A band-filling lower bound for the attractive Hubbard model on the lattice of corner-sharing octahedra at n = 2/3

Spin-½ electrons move on an infinite three-dimensional lattice with sites A, B and C in each cell. Each cell's bonds, with the far end's cell offset in brackets, are A–B, A–C, B–C, A–B(1,0,0), A–C(1,0,0), B–A(0,1,0), B–C(0,1,0), C–A(0,0,1), C–B(0,0,1), A–C(1,0,−1), A–B(1,−1,0), B–C(0,1,−1). Each site has eight bonds.

  H = −Σ_bonds t T_ij + Σ_sites U d_i,

with T_ij = Σ_σ (c†_iσ c_jσ + h.c.), n_i = n_i↑ + n_i↓ and d_i = n_i↑ n_i↓. Here t = 1 and U = −1. There are n = 2/3 electrons per site, or 2 per cell, and e is the ground-state energy per site. How well does Pauli's principle for the Hubbard operators bound e?

Bounds are rounded outwards (lower ones down, upper ones up). Gaps and percentages come from the printed numbers.

All sites are equivalent, so a ground state averaged over lattice symmetries and spin rotations has ⟨n_iσ⟩ = 1/3. Split c_σ into ξ_σ = c_σ(1 − n_−σ) and η_σ = c_σ n_−σ. Their mean anticommutators are 2/3 and 1/3, with no cross term. On a site Σ_σ η†η = 2d and ξ†η = 0, so for any μ and λ, H − μN is a quadratic form in (ξ, η). Each level ε of the hopping matrix gives it the block [[ε − μ, ε − λ], [ε − λ, ε − μ − 0.5]]. Since 0 ≤ A†A ≤ {A, A†} for any sum A of these operators, the matching block of occupations lies between 0 and diag(2/3, 1/3). Its least energy f is the sum of the negative eigenvalues of that diagonal matrix times the form's block. They solve E² − τE + D = 0, with τ the product's trace and D its determinant. With both spins,
  e ≥ (2/3)μ + 2 avg f(ε),
where avg is the mean over the levels.

At wave vector k the levels solve ε³ − (12 + 8 cos k₁ + 8 cos k₂ + 8 cos k₃ + 2 cos(k₁ + k₂) + 2 cos(k₁ + k₃) + 2 cos(k₁ − k₃) + 2 cos(k₁ − k₂) + 2 cos(k₂ + k₃) + 2 cos(k₂ − k₃))ε + 16 + 16 cos k₁ + 16 cos k₂ + 16 cos k₃ + 8 cos(k₁ + k₂) + 8 cos(k₁ + k₃) + 8 cos(k₁ − k₃) + 8 cos(k₁ − k₂) + 8 cos(k₂ + k₃) + 8 cos(k₂ − k₃) + 4 cos(k₁ + k₂ + k₃) + 4 cos(k₁ + k₂ − k₃) + 4 cos(k₁ − k₂ + k₃) + 4 cos(k₁ − k₂ − k₃) = 0. Let w sum the products of t over the walks of j steps from A to each site. By j:
    1: 1 on B(0,−1,0), C(0,0,−1), B, C, B(1,−1,0), C(1,0,−1), B(1,0,0), C(1,0,0). Σw² = 8.
    2: 8 on A; 4 on A(−1,0,0), A(1,0,0); 2 on 12 sites; 1 on 24 sites. Σw² = 168.
    3: 21 on 8 sites; 16 on A; 8 on 6 sites; 6 on 16 sites; 5 on 16 sites; 4 on 12 sites; 2 on 8 sites; 1 on 40 sites. Σw² = 5408.
    4: 168 on A; 104 on A(−1,0,0), A(1,0,0); 90 on 8 sites; 76 on 4 sites; 51 on 16 sites; 46 on 8 sites; 28 on 4 sites; 24 on 16 sites; 20 on A(−2,0,0), A(2,0,0); 16 on 8 sites; 13 on 32 sites; 10 on 4 sites; 8 on 8 sites; 6 on 32 sites; 3 on 16 sites; 2 on 16 sites; 1 on 56 sites. Σw² = 219240.
    5: 720 on A; 676 on 8 sites; 456 on A(−1,0,0), A(1,0,0); 432 on 4 sites; 344 on 16 sites; 272 on 8 sites; 256 on 4 sites; 252 on 16 sites; 160 on 8 sites; 118 on 32 sites; 96 on A(−2,0,0), A(2,0,0); 89 on 8 sites; 72 on 4 sites; 56 on 24 sites; 44 on 8 sites; 40 on 8 sites; 36 on 16 sites; 32 on 8 sites; 28 on 16 sites; 24 on 16 sites; 17 on 32 sites; 10 on 32 sites; 9 on 16 sites; 8 on 8 sites; 4 on 36 sites; 2 on 40 sites; 1 on 40 sites. Σw² = 10022208.
The moment M_j = avg ε^j is (−1)^j w at the start, and M_2j = Σw². These and longer walks give M_1 = 0, M_2 = 8, M_3 = −16, M_4 = 168, M_5 = −720, M_6 = 5408, M_7 = −31360 and M_8 = 219240.

A site's |t| add up to 8, so x = ε/8 lies in [−1, 1], and any polynomial p(x) ≤ f there gives a bound. It suffices that p ≤ 0, p ≤ τ and p² − τp + D ≥ 0, which exact root isolation confirms. The mean of x^j is M_j/8^j, shown rounded where it is long.
  μ = −1.2, λ = −0.9: τ = ε + 31/30, D = (1/45)ε + 1/150, p = −5.324x² + 2.661x − 0.333, and −0.8 + 2(−0.333 − 5.324 × 0.125) gives e ≥ −2.7970.
  μ = −1, λ = −0.7: τ = ε + 5/6, D = (1/45)ε + 1/450, p = 3.263x⁴ + 0.88x³ − 6.561x² + 2.716x − 0.299, and −2/3 + 2(−0.299 − 6.561 × 0.125 + 0.88 × (−0.031250) + 3.263 × 21/512) gives e ≥ −2.6923.
  μ = −1.2, λ = −0.9: τ = ε + 31/30, D = (1/45)ε + 1/150, p = −21.322x⁶ − 19.067x⁵ + 14.755x⁴ + 10.864x³ − 8.195x² + 1.503x − 0.085, and −0.8 + 2(−0.085 − 8.195 × 0.125 + 10.864 × (−0.031250) + 14.755 × 21/512 − 19.067 × (−0.021973) − 21.322 × 0.020630) gives e ≥ −2.5293.
For the last, with each entry rounded from its exact value:
ε | τ | D | roots | f | p
−8 | −6.967 | −0.171 | −6.991, 0.024 | −6.991 | −8.147
−6 | −4.967 | −0.127 | −4.992, 0.025 | −4.992 | −5.007
−4 | −2.967 | −0.082 | −2.994, 0.027 | −2.994 | −3.058
−2 | −0.967 | −0.038 | −1.004, 0.038 | −1.004 | −1.072
0 | 1.033 | 0.007 | 0.006, 1.027 | 0 | −0.085
2 | 3.033 | 0.051 | 0.017, 3.016 | 0 | −0.018
4 | 5.033 | 0.096 | 0.019, 5.014 | 0 | −0.031
6 | 7.033 | 0.140 | 0.020, 7.013 | 0 | −2.635
8 | 9.033 | 0.184 | 0.020, 9.013 | 0 | −21.547

Upper bounds come from trial states. Uncorrelated sites, filled at random so as to minimize just the on-site terms, have energy −1/3. A Hartree–Fock state with no appreciable local spins and about equal densities on all sites gives e ≤ −2.3858. Separate rods holding 9/16 of the bonds, in matrix-product states of bond dimension 50, give e ≤ −1.8141. A gap is the distance from a lower bound to −2.3858, relative to the energy −1/3 + 2.3858 ≈ 2.0525 gained over the uncorrelated sites.

Higher degrees use longer walks:
highest degree allowed | μ | λ | lower bound | gap | seconds
2 | −1.2 | −0.9 | −2.7970 | 20% | 0.3
4 | −1 | −0.7 | −2.6923 | 15% | 0.3
6 | −1.2 | −0.9 | −2.5293 | 7.0% | 0.4
8 | −0.99 | −0.72 | −2.4911 | 5.1% | 0.3
12 | −0.91 | −0.65 | −2.4507 | 3.2% | 0.4
16 | −0.8 | −0.54 | −2.4346 | 2.4% | 1
24 | −0.68 | −0.41 | −2.4206 | 1.7% | 3

Bounding the two parts of H separately gives −2.2939 for the free band (at degree 24) and −1/3 for the on-site term, or −2.6273 together, a gap of 12%. The table's last row closes 86% of that. With λ = μ, so that no multiple of ξ†η = 0 is added to H − μ Σ c†c, degree 24 gives −2.5584 in place of −2.4206.

Anderson's bound instead spreads one cell of H − μN over equivalent terms of an operator h on the sites A011 B101 C110 A111 B111 C111, numbered from 1, and takes its lowest level over all particle numbers. Sites are named by position, so B100 is site B of cell (1,0,0). The best weights, at μ = −0.423, round to
  h = −12(T_12 + T_13 + T_15 + T_16 + T_23 + T_24 + T_26 + T_34 + T_35 + T_45 + T_46 + T_56)/12 − 3(d_1 + d_2 + d_3 + d_4 + d_5 + d_6)/6 + 1.269(n_1 + n_2 + n_3 + n_4 + n_5 + n_6)/6.
With 0, 1, 2, … electrons the lowest levels are about 0.00, −3.79, −7.664, −7.54, −7.673, −7.54, −7.672, −7.54, −7.664, −5.78, −4.06, −2.17, −0.46. The proved minimum gives e ≥ [−7.6732 − 0.423 × 2]/3 ≥ −2.8398.
Below, n varies, and new upper bounds are from mean-field states.
n | separate parts | degree 24 | cluster | upper bound
1/4 | −1.4680 | −1.3628 | −2.0219 | −1.3464
1/2 | −2.3437 | −2.1649 | −2.7678 | −2.1364
2/3 | −2.6273 | −2.4206 | −2.8398 | −2.3858
3/4 | −2.6863 | −2.4724 | −2.8749 | −2.4110
1 | −2.7479 | −2.5246 | −2.9805 | −2.4625
The cluster never beats the degree-24 bound here.

Result: −2.4206 ≤ e ≤ −2.3858, a gap of 1.7%. The lower bound comes from band filling at degree 24, by a separate certificate that is not shown.